# Completing a square for each off-diagonal term: one C–N π bond and one lone pair of the molecule CC1C=N1

The molecule C₃H₅N (SMILES CC1C=N1, with its heavy atoms numbered from the left). Bond lengths in Å: C3–N 1.25. We keep 4 electrons in 3 atom-centred combinations of RHF/6-31G orbitals, and freeze the other 26. They are 1 = sp(N), 2 = p(C3), 3 = p(N).

H = Σ h_pq E_pq + ½ Σ (pq|rs) (E_pq E_rs − δ_qr E_ps), where E_pq = a†_p↑ a_q↑ + a†_p↓ a_q↓. It is defined by these rounded integrals, in units of 10 millihartree, with h_pq = h_qp and (pq|rs) = (qp|rs) = (rs|pq). Any others are zero.
h11 = −229, h22 = −134, h33 = −206, h23 = −13
(11|11) = 77, (11|22) = 30, (11|33) = 65, (22|22) = 62, (22|33) = 35, (33|33) = 72
(13|13) = 10, (23|23) = 1
(11|23) = −2, (22|23) = −1, (33|23) = −2
(12|13) = −1

Proved bounds are rounded outwards, the gaps between them come from the printed numbers, and a number after “at most” is rounded up. Means, estimates and other approximate numbers below are rounded one at a time, so a list of them can miss its exact total in the last digit, and one that shows as zero may just be small. The bounds and gains that are used to compare choices come from unrounded coefficients, so a proof with rounded ones can differ from them. Choices that are combined are tuned again together, so their gains do not simply add.

The aim is to bound the lowest energy E with two up and two down electrons from below, by using the Cauchy–Schwarz inequality to trade every term that moves electrons for terms that only count them.

## A trial state

H is small enough to diagonalize numerically, so we use the ground state and its energy to choose a short trial state, allowing up to nine configurations and 30 determinants in all. For an upper bound, mix these configurations, where |2↑↓⟩ means a†_1↑ a†_1↓ a†_2↑ a†_3↓ acting on the vacuum, and so on:
φ1 = |2↑↓⟩ − |2↓↑⟩
φ2 = |202⟩
φ3 = |220⟩
φ4 = |022⟩
The determinant |2↑↓⟩ has the energy −2·229 − 134 − 206 + 77 + 2·30 + 2·65 + 35 − 10 = −506. By the Slater–Condon rules, the lower triangle of ⟨φi|H + 506|φj⟩ is
φ1: 2
φ2: −36, 25
φ3: −34, 1, 39
φ4: 2, 0, 10, 98
Take ψ = 20 φ1 + 15 φ2 + 11 φ3 − φ4. Then ⟨ψ|H + 506|ψ⟩ = −25288 and ⟨ψ|ψ⟩ = 1147, so E ≤ −506 − 25288/1147 ≤ −528.04.

## The terms to pay for

Write a1 = a_1↑ and b1 = a_1↓, x1 = a1†a1 and y1 = b1†b1 for their occupations, x1′ = 1 − x1, and so on. Let D be the part of H that is diagonal in these occupations. The ground state can be taken even or odd under reversing all spins. Then a term and its mirror image have the same mean, so we add their coefficients, and we average over each determinant and its mirror image. Measured from −506, D has the values
|2↑↓⟩ 0, |↑↓2⟩ 22, |202⟩ 25, |220⟩ 39, |↑2↓⟩ 59, |022⟩ 98

The amplitude of a single hop can depend on the other occupations. Wherever the hop can act, we can rewrite it by using x + x′ = 1 and the fixed numbers of electrons: the x′ add up to 1 and the y′ add up to 1. We choose the form whose pieces will be cheapest, which usually means factors that are rarely 1 in ψ:
a3†a2: −26 − 2 x1 − 4 y1 − 2 y2 − 4 y3 becomes −34 y1′ − 36 y2′ − 34 y3′

The rest of H is then Σ t (X + X†), with these terms.

| term | X | t | 2t ⟨X⟩ in ψ |
| --- | --- | --- | --- |
| 1 | a1†b3†b1a2 | −2 | 0.00 |
| 2 | a1†b3†b1a3 | 10 | 0.00 |
| 3 | a2†b3†b1a1 | −2 | −0.07 |
| 4 | a2†b3†b2a3 | 1 | 0.70 |
| 5 | a3†b3†b1a1 | 10 | −0.19 |
| 6 | a3†b3†b2a2 | 1 | 0.29 |
| 7 | y1′a3†a2 | −34 | 0.00 |
| 8 | y2′a3†a2 | −36 | −18.83 |
| 9 | y3′a3†a2 | −34 | −13.04 |

## Choosing how to factor each term

If X = ±A†B, and α and β are positive with αβ ≥ t², then
α A†A + β B†B + t (X + X†) = (αA ± tB)†(αA ± tB)/α + (β − t²/α) B†B ≥ 0.
So the term can be traded for −α A†A − β B†B, which is diagonal. In a state where these two have the means p and q, the best ratio is α/β = q/p, and the trade costs 2|t| √(pq). We want the factoring with the smallest pq, among those with at most two fermion operators in each factor. To estimate p and q, use ψ, adding 0.001 to the probability of every determinant, without normalizing again, so that none is free.

Term 4, a2†b3†b2a3:
(b3a2)†(b2a3): ⟨x2y3⟩ ≈ 0.354 and ⟨x3y2⟩ ≈ 0.354, which costs about 0.71
−(b2†a2)†(b3†a3): ⟨x2y2′⟩ ≈ 0.351 and ⟨x3y3′⟩ ≈ 0.351, which costs about 0.70
(a3†a2)†(b3†b2): ⟨x2x3′⟩ ≈ 0.457 and ⟨y2y3′⟩ ≈ 0.457, which costs about 0.91
(b2†b3)†(a2†a3): ⟨y2′y3⟩ ≈ 0.548 and ⟨x2′x3⟩ ≈ 0.548, which costs about 1.10
−(a3†b3)†(a2†b2): ⟨x3′y3⟩ ≈ 0.351 and ⟨x2′y2⟩ ≈ 0.351, which costs about 0.70
(a3†b2†)†(a2†b3†): ⟨x3′y2′⟩ ≈ 0.350 and ⟨x2′y3′⟩ ≈ 0.350, which costs about 0.70
Take (a3†b2†)†(a2†b3†).

Term 5, a3†b3†b1a1:
(b3a3)†(b1a1): ⟨x3y3⟩ ≈ 0.201 and ⟨x1y1⟩ ≈ 1.003, which costs about 8.98
−(b1†a3)†(b3†a1): ⟨x3y1′⟩ ≈ 0.00287 and ⟨x1y3′⟩ ≈ 0.45623, which costs about 0.72
(a1†a3)†(b3†b1): ⟨x1′x3⟩ ≈ 0.0039 and ⟨y1y3′⟩ ≈ 0.4572, which costs about 0.84
(b1†b3)†(a3†a1): ⟨y1′y3⟩ ≈ 0.0039 and ⟨x1x3′⟩ ≈ 0.4572, which costs about 0.84
−(a1†b3)†(a3†b1): ⟨x1′y3⟩ ≈ 0.00287 and ⟨x3′y1⟩ ≈ 0.45623, which costs about 0.72
(a1†b1†)†(a3†b3†): ⟨x1′y1′⟩ ≈ 0.0019 and ⟨x3′y3′⟩ ≈ 0.1065, which costs about 0.28
Take (a1†b1†)†(a3†b3†).

Term 7, y1′a3†a2:
(b1†a3)†(b1†a2): ⟨x3y1′⟩ ≈ 0.003 and ⟨x2y1′⟩ ≈ 0.003, which costs about 0.20
−(a2†b1†)†(a3†b1†): ⟨x2′y1′⟩ ≈ 0.001 and ⟨x3′y1′⟩ ≈ 0.001, which costs about 0.07
(y1′)†(a3†a2): ⟨y1′⟩ ≈ 0.00387 and ⟨x2x3′⟩ ≈ 0.45723, which costs about 2.86
(a2†a3)†(y1′): ⟨x2′x3⟩ ≈ 0.54790 and ⟨y1′⟩ ≈ 0.00387, which costs about 3.13
Take −(a2†b1†)†(a3†b1†).

Term 8, y2′a3†a2:
(b2†a3)†(b2†a2): ⟨x3y2′⟩ ≈ 0.198 and ⟨x2y2′⟩ ≈ 0.351, which costs about 18.98
−(a2†b2†)†(a3†b2†): ⟨x2′y2′⟩ ≈ 0.197 and ⟨x3′y2′⟩ ≈ 0.350, which costs about 18.91
(y2′)†(a3†a2): ⟨y2′⟩ ≈ 0.5479 and ⟨x2x3′⟩ ≈ 0.4572, which costs about 36.04
(a2†a3)†(y2′): ⟨x2′x3⟩ ≈ 0.5479 and ⟨y2′⟩ ≈ 0.5479, which costs about 39.45
Take −(a2†b2†)†(a3†b2†).

Term 9, y3′a3†a2:
(b3†a3)†(b3†a2): ⟨x3y3′⟩ ≈ 0.3507 and ⟨x2y3′⟩ ≈ 0.1075, which costs about 13.20
−(a2†b3†)†(a3†b3†): ⟨x2′y3′⟩ ≈ 0.3497 and ⟨x3′y3′⟩ ≈ 0.1065, which costs about 13.12
(y3′)†(a3†a2): ⟨y3′⟩ ≈ 0.4572 and ⟨x2x3′⟩ ≈ 0.4572, which costs about 31.09
(a2†a3)†(y3′): ⟨x2′x3⟩ ≈ 0.54790 and ⟨y3′⟩ ≈ 0.45723, which costs about 34.04
Take −(a2†b3†)†(a3†b3†).

## Balancing the squares

Factor the other terms by the same rule. The bound will be the lowest value of what is left of D, so no determinant may be lowered too far. Each proof is tuned with a small margin for rounding and a slight preference for small α and β, which can lower its bound a little. With the ratios that suit ψ, |220⟩ would be left at about −25.3. Shifting the ratios numerically, to make the lowest value as high as possible, gives these.

| term | t | X | α A†A | β B†B | slack in ψ |
| --- | --- | --- | --- | --- | --- |
| 1 | −2 | (a2†b1†)†(a1†b3†) | 2 x2′y1′ | 2 x1′y3′ | 0.00 |
| 2 | 10 | (a3†b1†)†(a1†b3†) | 10 x3′y1′ | 10 x1′y3′ | 0.00 |
| 3 | −2 | (a1†b1†)†(a2†b3†) | 31 x1′y1′ | 0.13 x2′y3′ | 0.00 |
| 4 | 1 | (a3†b2†)†(a2†b3†) | x3′y2′ | x2′y3′ | 1.39 |
| 5 | 10 | (a1†b1†)†(a3†b3†) | 89.8 x1′y1′ | 1.12 x3′y3′ | 0.00 |
| 6 | 1 | (a2†b2†)†(a3†b3†) | 0.77 x2′y2′ | 1.3 x3′y3′ | 0.58 |
| 7 | −34 | −(a2†b1†)†(a3†b1†) | 34 x2′y1′ | 34 x3′y1′ | 0.00 |
| 8 | −36 | −(a2†b2†)†(a3†b2†) | 48.2 x2′y2′ | 26.89 x3′y2′ | 0.00 |
| 9 | −34 | −(a2†b3†)†(a3†b3†) | 19.14 x2′y3′ | 60.4 x3′y3′ | 0.00 |

What is left of D is
|2↑↓⟩ −24.08, |↑↓2⟩ 4, |202⟩ −23.97, |220⟩ −23.82, |↑2↓⟩ 31, |022⟩ −22.8
Its lowest value gives E ≥ −506 − 24.08 = −530.08. That is at most 2.04 below the upper bound. The slacks in the table account for 1.97, and determinants that are left above the lowest for 0.05. Rounding accounts for the remaining 0.02.

## Looking for better squares

No ratios can do much better with these squares, because they can't rule out a mixture of determinants with about these probabilities, each including its mirror image, in which the terms lower the energy by as much as the squares allow:
|2↑↓⟩ 0.696, |202⟩ 0.193, |220⟩ 0.110, |022⟩ 0.0014
These are rounded, and any under 0.000001 are left out, so they may not add up to exactly 1.

A new square can help only if it rules that mixture out.
- Another factoring can help only if its pq is smaller for the mixture.
- Putting 1 = a†a + aa† between A† and B, for any spin orbital, gives factors with one more fermion operator, which lower fewer determinants.
- A square of two products lets its term lower the energy, whatever its sign in ψ. If the term doesn't really lower the energy, add a third product that cancels the other two on ψ. Its cross terms change other terms' coefficients.

For each term, we scan all the other factorings, and all the ways to insert 1 just once in its present factoring, to find which cost least for the mixture. We also scan the terms' factors for a third product that cancels well. The candidates are the most promising few of each kind, judged by their costs and by the terms' signs in ψ.

With the best unrounded ratios, the squares so far give about −530.03. Here are the candidates that the scan picks, with costs from the unrounded probabilities, and each with the rise from that when all the ratios are balanced again (computed, not proved).
1. Factor some of term 1 as −(b1†a1)†(b3†a2). Its cost for the mixture goes from 0.00 to 0.00. Rise: 0.00.
2. Factor some of term 4 as −(b2†a2)†(b3†a3). Its cost for the mixture goes from 0.70 to 0.70. Rise: 0.00.
3. Square a3†b2† + a2†b3† + 2.7 a2†b2† for term 4. That term's full cost for the mixture is 0.70, and it contributes 0.70 in ψ. Rise: 1.38.
4. Square a2†b2† + a3†b2† − 0.25 a2†b3† for term 8. That term's full cost for the mixture is 18.68, and it contributes −18.83 in ψ. Rise: 0.00.
5. Square a2†b3† + a3†b3† + 0.6 a2†b2† for term 9. That term's full cost for the mixture is 13.27, and it contributes −13.04 in ψ. Rise: 0.57.
We add them in turn, largest rise first, and keep up to four that each gain more than 0.03 plus 6% of the gap to the upper bound, both alone and on top of those already kept. If together they close less than 15% of that gap, we keep none.
Take candidates 3 and 5, for a bound of about −528.05.

We scan again, and try five candidates, but none raises the bound by as much as 0.01 (computed, not proved).

## The improved proof

With |A|² = A†A, subtract
|a3†b2† + a2†b3† + 2.7 a2†b2†|², which takes x3′y2′ + x2′y3′ + 7.29 x2′y2′ from D
25.3|a2†b3† + a3†b3† + 0.6 a2†b2†|², which takes 25.3 x2′y3′ + 25.3 x3′y3′ + 9.108 x2′y2′ from D
That leaves t = 0 for term 4, t = −14.18 for term 6, t = −15.42 for term 8 and t = −8.7 for term 9.

| term | t | X | α A†A | β B†B | slack in ψ |
| --- | --- | --- | --- | --- | --- |
| 1 | −2 | (a2†b1†)†(a1†b3†) | 2 x2′y1′ | 2 x1′y3′ | 0.00 |
| 2 | 10 | (a3†b1†)†(a1†b3†) | 10 x3′y1′ | 10 x1′y3′ | 0.00 |
| 3 | −2 | (a1†b1†)†(a2†b3†) | 31 x1′y1′ | 0.13 x2′y3′ | 0.00 |
| 5 | 10 | (a1†b1†)†(a3†b3†) | 88.5 x1′y1′ | 1.13 x3′y3′ | 0.00 |
| 6 | −14.18 | (a2†b2†)†(a3†b3†) | 10.53 x2′y2′ | 19.1 x3′y3′ | 0.00 |
| 7 | −34 | −(a2†b1†)†(a3†b1†) | 34 x2′y1′ | 34 x3′y1′ | 0.00 |
| 8 | −15.42 | −(a2†b2†)†(a3†b2†) | 20.1 x2′y2′ | 11.83 x3′y2′ | 0.00 |
| 9 | −8.7 | −(a2†b3†)†(a3†b3†) | 4.95 x2′y3′ | 15.3 x3′y3′ | 0.00 |

What is left of D is
|2↑↓⟩ −22.105, |↑↓2⟩ 4, |202⟩ −22.028, |220⟩ −21.83, |↑2↓⟩ 31, |022⟩ −21.5
Its lowest value gives E ≥ −506 − 22.105 = −528.105. That is at most 0.07 below the upper bound. The slacks in the table account for 0.00, the squares of three products for 0.00, and determinants that are left above the lowest for 0.04. Rounding accounts for the remaining 0.03.

## Result

So, rounding outwards, −528.11 ≤ E ≤ −528.04 is proved for this Hamiltonian. The window is 0.07 wide (about 0.70 millihartree), against the 22.04 by which the upper bound lies below the lowest determinant. Diagonalizing in floating point gives E ≈ −528.05, which isn't part of the proof.

# The same method for 4 electrons in 4 orbitals of chlorocarbene with its C–H bond stretched to 2.00 Å

Chlorocarbene (CHCl, SMILES [CH]Cl), with its C–H bond stretched from 1.11 to 2.00 Å. We keep 4 electrons in 4 atom-centred combinations of RHF/cc-pVDZ orbitals, and freeze the other 20. They are 1 = p(C→H), 2 = s(H), 3 = s(C), 4 = pz(C). Only the Coulomb integrals (pp|qq) and the larger exchange integrals (pq|pq) are kept, and the mean field of the others is included in h.

H = Σ h_pq E_pq + ½ Σ (pq|rs) (E_pq E_rs − δ_qr E_ps), where E_pq = a†_p↑ a_q↑ + a†_p↓ a_q↓. It is defined by these rounded integrals, in units of 10 millihartree, with h_pq = h_qp and (pq|rs) = (qp|rs) = (rs|pq). Any others are zero.
h11 = −173, h22 = −127, h33 = −199, h44 = −165, h12 = −11, h13 = −6, h23 = −6
(11|11) = 61, (11|22) = 30, (11|33) = 54, (11|44) = 52, (22|22) = 63, (22|33) = 25, (22|44) = 24, (33|33) = 65, (33|44) = 54, (44|44) = 57
(13|13) = 9, (14|14) = 3, (34|34) = 10

The aim is to bound the lowest energy E with two up and two down electrons from below, by using the Cauchy–Schwarz inequality to trade every term that moves electrons for terms that only count them.

## A trial state

H is small enough to diagonalize numerically, so we use the ground state and its energy to choose a short trial state, allowing up to nine configurations and 30 determinants in all. For an upper bound, mix these configurations, where |↑↓20⟩ means a†_1↑ a†_2↓ a†_3↑ a†_3↓ acting on the vacuum, and so on:
φ1 = |↑↓20⟩ − |↓↑20⟩
φ2 = |0220⟩
φ3 = |2020⟩
φ4 = |↑↓02⟩ − |↓↑02⟩
φ5 = |0202⟩
φ6 = |2002⟩
φ7 = |2↑↓0⟩ − |2↓↑0⟩
φ8 = |2200⟩
φ9 = |↑2↓0⟩ − |↓2↑0⟩
The determinant |↑↓20⟩ has the energy −173 − 127 − 2·199 + 65 + 30 + 2·54 + 2·25 − 9 = −454. By the Slater–Condon rules, the lower triangle of ⟨φi|H + 454|φj⟩ is
φ1: 0
φ2: −22, 30
φ3: −22, 0, 34
φ4: 20, 0, 0, 120
φ5: 0, 10, 0, −22, 86
φ6: 0, 0, 10, −22, 0, 98
φ7: 12, 0, −12, 0, 0, 0, 54
φ8: 0, 9, 0, 0, 3, 0, −12, 98
φ9: 12, −12, 0, 0, 0, 0, 22, −12, 128
Take ψ = 100 φ1 + 53 φ2 + 46 φ3 − 16 φ4 − 9 φ5 − 7 φ6 − 8 φ7 − 5 φ8 − 3 φ9. Then ⟨ψ|H + 454|ψ⟩ = −339600 and ⟨ψ|ψ⟩ = 25738, so E ≤ −454 − 339600/25738 ≤ −467.19.

## The terms to pay for

The ground state can be taken even or odd under reversing all spins. Then a term and its mirror image have the same mean, so we add their coefficients, and we average over each determinant and its mirror image. Measured from −454, D has the values
|↑↓20⟩ 0, |0↑2↓⟩ 1, |↑↑↓↓⟩ 19, |↑↓↑↓⟩ 20, |↑↓↓↑⟩ 26, |0↑↓2⟩ 26, |2↑↓0⟩ 27, |0220⟩ 30, |↑02↓⟩ 32, |2020⟩ 34, |0022⟩ 44, |02↑↓⟩ 51, |↑2↓0⟩ 55, |20↑↓⟩ 59, |↑↓02⟩ 60, |2↑0↓⟩ 62, |↑0↓2⟩ 62, |↑20↓⟩ 85, |0202⟩ 86, |2200⟩ 98, |2002⟩ 98

The amplitude of a single hop can depend on the other occupations. Wherever the hop can act, we can rewrite it by using x + x′ = 1 and the fixed numbers of electrons: the x add up to 2 and the y add up to 2. We choose the form whose pieces will be cheapest, which usually means factors that are rarely 1 in ψ:
a2†a1: −22 becomes −22 y2′ − 22 y2
a3†a1: −12 becomes −12 x2′ − 12 x2
a3†a2: −12 becomes −12 x1′ − 12 x1

The rest of H is then Σ t (X + X†), with these terms.

| term | X | t | 2t ⟨X⟩ in ψ |
| --- | --- | --- | --- |
| 1 | a1†b3†b1a3 | 9 | 0.01 |
| 2 | a1†b4†b1a4 | 3 | 0.00 |
| 3 | a3†b3†b1a1 | 9 | −0.19 |
| 4 | a3†b4†b3a4 | 10 | 0.00 |
| 5 | a4†b4†b1a1 | 3 | 0.01 |
| 6 | a4†b4†b3a3 | 10 | −3.11 |
| 7 | y2a2†a1 | −22 | −9.27 |
| 8 | y2′a2†a1 | −22 | −8.06 |
| 9 | x2a3†a1 | −12 | −0.61 |
| 10 | x2′a3†a1 | −12 | 0.00 |
| 11 | x1a3†a2 | −12 | 0.03 |
| 12 | x1′a3†a2 | −12 | 0.00 |

## Choosing how to factor each term

Term 6, a4†b4†b3a3:
(b4a4)†(b3a3): ⟨x4y4⟩ ≈ 0.0339 and ⟨x3y3⟩ ≈ 0.9774, which costs about 3.64
−(b3†a4)†(b4†a3): ⟨x4y3′⟩ ≈ 0.034 and ⟨x3y4′⟩ ≈ 0.980, which costs about 3.65
(a3†a4)†(b4†b3): ⟨x3′x4⟩ ≈ 0.037 and ⟨y3y4′⟩ ≈ 0.983, which costs about 3.81
(b3†b4)†(a4†a3): ⟨y3′y4⟩ ≈ 0.037 and ⟨x3x4′⟩ ≈ 0.983, which costs about 3.81
−(a3†b4)†(a4†b3): ⟨x3′y4⟩ ≈ 0.034 and ⟨x4′y3⟩ ≈ 0.980, which costs about 3.65
(a3†b3†)†(a4†b4†): ⟨x3′y3′⟩ ≈ 0.035 and ⟨x4′y4′⟩ ≈ 0.984, which costs about 3.71
Take (b4a4)†(b3a3).

Term 7, y2a2†a1:
(b2a2)†(b2a1): ⟨x2y2⟩ ≈ 0.123 and ⟨x1y2⟩ ≈ 0.411, which costs about 9.89
−(a1†b2)†(a2†b2): ⟨x1′y2⟩ ≈ 0.12164 and ⟨x2′y2⟩ ≈ 0.40996, which costs about 9.83
(y2)†(a2†a1): ⟨y2⟩ ≈ 0.533 and ⟨x1x2′⟩ ≈ 0.497, which costs about 22.65
(a1†a2)†(y2): ⟨x1′x2⟩ ≈ 0.523 and ⟨y2⟩ ≈ 0.533, which costs about 23.23
Take −(a1†b2)†(a2†b2).

Term 8, y2′a2†a1:
(b2†a2)†(b2†a1): ⟨x2y2′⟩ ≈ 0.4100 and ⟨x1y2′⟩ ≈ 0.0956, which costs about 8.71
−(a1†b2†)†(a2†b2†): ⟨x1′y2′⟩ ≈ 0.4075 and ⟨x2′y2′⟩ ≈ 0.0931, which costs about 8.57
(y2′)†(a2†a1): ⟨y2′⟩ ≈ 0.503 and ⟨x1x2′⟩ ≈ 0.497, which costs about 22.00
(a1†a2)†(y2′): ⟨x1′x2⟩ ≈ 0.523 and ⟨y2′⟩ ≈ 0.503, which costs about 22.57
Take −(a1†b2†)†(a2†b2†).

Term 9, x2a3†a1:
−(a3a2)†(a2a1): ⟨x2x3⟩ ≈ 0.5040 and ⟨x1x2⟩ ≈ 0.0098, which costs about 1.69
−(a1†a2)†(a3†a2): ⟨x1′x2⟩ ≈ 0.5231 and ⟨x2x3′⟩ ≈ 0.0289, which costs about 2.95
(x2)†(a3†a1): ⟨x2⟩ ≈ 0.53292 and ⟨x1x3′⟩ ≈ 0.02766, which costs about 2.91
(a1†a3)†(x2): ⟨x1′x3⟩ ≈ 0.510 and ⟨x2⟩ ≈ 0.533, which costs about 12.51
Take −(a3a2)†(a2a1).

Term 12, x1′a3†a2:
(a1†a3)†(a1†a2): ⟨x1′x3⟩ ≈ 0.510 and ⟨x1′x2⟩ ≈ 0.523, which costs about 12.40
−(a1†a2†)†(a1†a3†): ⟨x1′x2′⟩ ≈ 0.006 and ⟨x1′x3′⟩ ≈ 0.019, which costs about 0.26
(x1′)†(a3†a2): ⟨x1′⟩ ≈ 0.529 and ⟨x2x3′⟩ ≈ 0.029, which costs about 2.97
(a2†a3)†(x1′): ⟨x2′x3⟩ ≈ 0.485 and ⟨x1′⟩ ≈ 0.529, which costs about 12.16
Take −(a1†a2†)†(a1†a3†).

## Balancing the squares

Factor the other terms by the same rule. With the ratios that suit ψ, |0022⟩ would be left at about −140.1. Shifting the ratios numerically, to make the lowest value as high as possible, gives these.

| term | t | X | α A†A | β B†B | slack in ψ |
| --- | --- | --- | --- | --- | --- |
| 1 | 9 | (a3†b1†)†(a1†b3†) | 9 x3′y1′ | 9 x1′y3′ | 0.25 |
| 2 | 3 | (b4a1)†(b1a4) | 3 x1y4 | 3 x4y1 | 0.07 |
| 3 | 9 | (a1†b1†)†(a3†b3†) | 2.43 x1′y1′ | 33.4 x3′y3′ | 0.95 |
| 4 | 10 | (b4a3)†(b3a4) | 10 x3y4 | 10 x4y3 | 0.00 |
| 5 | 3 | (b4a4)†(b1a1) | 0.65 x4y4 | 14 x1y1 | 1.29 |
| 6 | 10 | (b4a4)†(b3a3) | 11.7 x4y4 | 8.55 x3y3 | 5.46 |
| 7 | −22 | −(a1†b2)†(a2†b2) | 23.1 x1′y2 | 20.96 x2′y2 | 1.74 |
| 8 | −22 | −(a1†b2†)†(a2†b2†) | 14.99 x1′y2′ | 32.3 x2′y2′ | 0.63 |
| 9 | −12 | −(a3a2)†(a2a1) | 2.64 x2x3 | 54.7 x1x2 | 0.91 |
| 10 | −12 | (a1†a2†)†(a2†a3†) | 2.83 x1′x2′ | 51 x2′x3′ | 0.60 |
| 11 | −12 | (a3a1)†(a2a1) | 33.2 x1x3 | 4.34 x1x2 | 15.75 |
| 12 | −12 | −(a1†a2†)†(a1†a3†) | 5.36 x1′x2′ | 26.9 x1′x3′ | 0.35 |

What is left of D is
|↑↓20⟩ −44.445, |0↑2↓⟩ −54.92, |↑↑↓↓⟩ −48.645, |↑↓↑↓⟩ −41.025, |↑↓↓↑⟩ −37.795, |0↑↓2⟩ −54.85, |2↑↓0⟩ −43.6, |0220⟩ −6.72, |↑02↓⟩ −50.04, |2020⟩ −54.05, |0022⟩ −54.81, |02↑↓⟩ −8.3, |↑2↓0⟩ 3.61, |20↑↓⟩ −42.4, |↑↓02⟩ −54.675, |2↑0↓⟩ −53.9, |↑0↓2⟩ −41.74, |↑20↓⟩ −14.92, |0202⟩ −30.18, |2200⟩ −8.44, |2002⟩ −51.05
Its lowest value gives E ≥ −454 − 54.92 = −508.92. That is at most 41.73 below the upper bound. The slacks in the table account for 28.00, and determinants that are left above the lowest for 13.70. Rounding accounts for the remaining 0.03.

## Looking for better squares

No ratios can do much better with these squares, because they can't rule out a mixture of determinants with about these probabilities, each including its mirror image, in which the terms lower the energy by as much as the squares allow:
|0↑2↓⟩ 0.444, |0↑↓2⟩ 0.197, |2020⟩ 0.0014, |0022⟩ 0.290, |↑↓02⟩ 0.046, |2↑0↓⟩ 0.021
These are rounded, and any under 0.000001 are left out, so they may not add up to exactly 1.

With the best unrounded ratios, the squares so far give about −508.81. Here are the candidates that the scan picks, with costs from the unrounded probabilities, and each with the rise from that when all the ratios are balanced again (computed, not proved).
1. Square a1†b1† + a3†b3† + 0.16 a4†b4† for term 3. That term's full cost for the mixture is 4.51, and it contributes −0.19 in ψ. Rise: 0.00.
2. Insert x3 + x3′ in term 4, for −(x3b4)†(a3†b3a4). Its cost for the mixture goes from 12.22 to 4.90. Rise: 5.29.
3. Square b4a4 + b1a1 + 0.17 b3a3 for term 5. That term's full cost for the mixture is 0.66, and it contributes 0.01 in ψ. Rise: 0.00.
4. Square b4a4 + b3a3 + 0.09 b1a1 for term 6. That term's full cost for the mixture is 12.53, and it contributes −3.11 in ψ. Rise: 0.26.
5. Factor some of term 7 as (b2a2)†(b2a1). Its cost for the mixture goes from 14.82 to 0.00. Rise: 4.97.
6. Insert x2 + x2′ in term 7, for −(a1†b2a2)†(x2′b2). Its cost for the mixture goes from 14.82 to 0.00. Rise: 4.97.
7. Factor some of term 8 as (b2†a2)†(b2†a1). Its cost for the mixture goes from 18.93 to 2.86. Rise: 2.13.
8. Insert x1 + x1′ in term 8, for −(x1′b2†)†(a2†b2†a1). Its cost for the mixture goes from 18.93 to 1.30. Rise: 2.55.
Take candidates 2, 5 and 8, for a bound of about −483.59. The other large rises overlap with these.

What can't be ruled out now is a mixture of determinants with about these probabilities, each including its mirror image, in which the terms lower the energy by as much as the squares allow:
|0↑2↓⟩ 0.414, |0↑↓2⟩ 0.380, |2020⟩ 0.102, |↑↓02⟩ 0.057, |2200⟩ 0.033, |2002⟩ 0.013
These are rounded, and any under 0.000001 are left out, so they may not add up to exactly 1.

With the best unrounded ratios, the squares so far give about −483.59. Here are the candidates that the scan picks, with costs from the unrounded probabilities, and each with the rise from that when all the ratios are balanced again (computed, not proved).
1. Insert x1 + x1′ in term 1, for (a3†b1†a1)†(x1′b3†). Its cost for the mixture goes from 3.94 to 1.43. Rise: 1.90.
2. Square a1†b1† + a3†b3† + 0.16 a4†b4† for term 3. That term's full cost for the mixture is 5.17, and it contributes −0.19 in ψ. Rise: 0.00.
3. Factor some of term 4 as (a4†b3†)†(a3†b4†). Its cost for the mixture goes from 5.49 to 0.66. Rise: 2.84.
4. Square b4a4 + b1a1 + 0.17 b3a3 for term 5. That term's full cost for the mixture is 1.55, and it contributes 0.01 in ψ. Rise: 0.47.
5. Factor some of term 6 as (a3†b3†)†(a4†b4†). Its cost for the mixture goes from 9.65 to 2.37. Rise: 4.14.
6. Insert x3 + x3′ in term 6, for −(a3†b4a4)†(x3b3). Its cost for the mixture goes from 9.65 to 7.34. Rise: 2.18.
7. Square b4a4 + b3a3 + 0.09 b1a1 for term 6. That term's full cost for the mixture is 9.65, and it contributes −3.11 in ψ. Rise: 0.84.
8. Insert y2 + y2′ in term 12, for −(a1†a2†b2)†(a1†a3†b2) − (a1†a2†b2†)†(a1†a3†b2†). Its cost for the mixture goes from 7.07 to 0.00. Rise: 2.24.
Take candidate 5, for a bound of about −479.45.

We allow only two rounds, so we stop here.

## The improved proof

| term | t | X | α A†A | β B†B | slack in ψ |
| --- | --- | --- | --- | --- | --- |
| 1 | 9 | (a3†b1†)†(a1†b3†) | 9 x3′y1′ | 9 x1′y3′ | 0.25 |
| 2 | 3 | (b4a1)†(b1a4) | 3 x1y4 | 3 x4y1 | 0.07 |
| 3 | 9 | (a1†b1†)†(a3†b3†) | 6.28 x1′y1′ | 12.9 x3′y3′ | 0.85 |
| 4 | 10 | −(x3b4)†(a3†b3a4) | 7.2 x3y4 | 13.9 x3′x4y3 | 0.00 |
| 5 | 3 | (b4a4)†(b1a1) | 3.6 x4y4 | 2.5 x1y1 | 0.33 |
| 6 | 0.8 | (b4a4)†(b3a3) | 1.7 x4y4 | 0.38 x3y3 | 0.16 |
| 6 | 9.2 | (a3†b3†)†(a4†b4†) | 18.3 x3′y3′ | 4.63 x4′y4′ | 2.13 |
| 7 | −22 | (b2a2)†(b2a1) | 33.5 x2y2 | 14.45 x1y2 | 0.36 |
| 8 | −22 | −(x1′b2†)†(a2†b2†a1) | 11 x1′y2′ | 44 x1x2′y2′ | 0.03 |
| 9 | −12 | −(a3a2)†(a2a1) | 7.75 x2x3 | 18.6 x1x2 | 3.32 |
| 10 | −12 | (a1†a2†)†(a2†a3†) | 4.71 x1′x2′ | 30.6 x2′x3′ | 0.36 |
| 11 | −12 | (a3a1)†(a2a1) | 7.96 x1x3 | 18.1 x1x2 | 3.86 |
| 12 | −12 | −(a1†a2†)†(a1†a3†) | 9.24 x1′x2′ | 15.6 x1′x3′ | 0.20 |

What is left of D is
|↑↓20⟩ −25.59, |0↑2↓⟩ −25.61, |↑↑↓↓⟩ −18.325, |↑↓↑↓⟩ −18.055, |↑↓↓↑⟩ −25.45, |0↑↓2⟩ −25.405, |2↑↓0⟩ −9.685, |0220⟩ −22.54, |↑02↓⟩ −13.435, |2020⟩ −25.47, |0022⟩ −0.11, |02↑↓⟩ −20.005, |↑2↓0⟩ −21.58, |20↑↓⟩ −20.33, |↑↓02⟩ −24.325, |2↑0↓⟩ −15.575, |↑0↓2⟩ −15.625, |↑20↓⟩ −25.075, |0202⟩ −23.88, |2200⟩ −24.98, |2002⟩ −21.6
Its lowest value gives E ≥ −454 − 25.61 = −479.61. That is at most 12.42 below the upper bound. The slacks in the table account for 11.92, and determinants that are left above the lowest for 0.48. Rounding accounts for the remaining 0.02.

## Result

So −479.61 ≤ E ≤ −467.19 is proved for this Hamiltonian. The window is 12.42 wide (about 124 millihartree), against the 13.19 by which the upper bound lies below the lowest determinant. Diagonalizing in floating point gives E ≈ −467.27, which isn't part of the proof.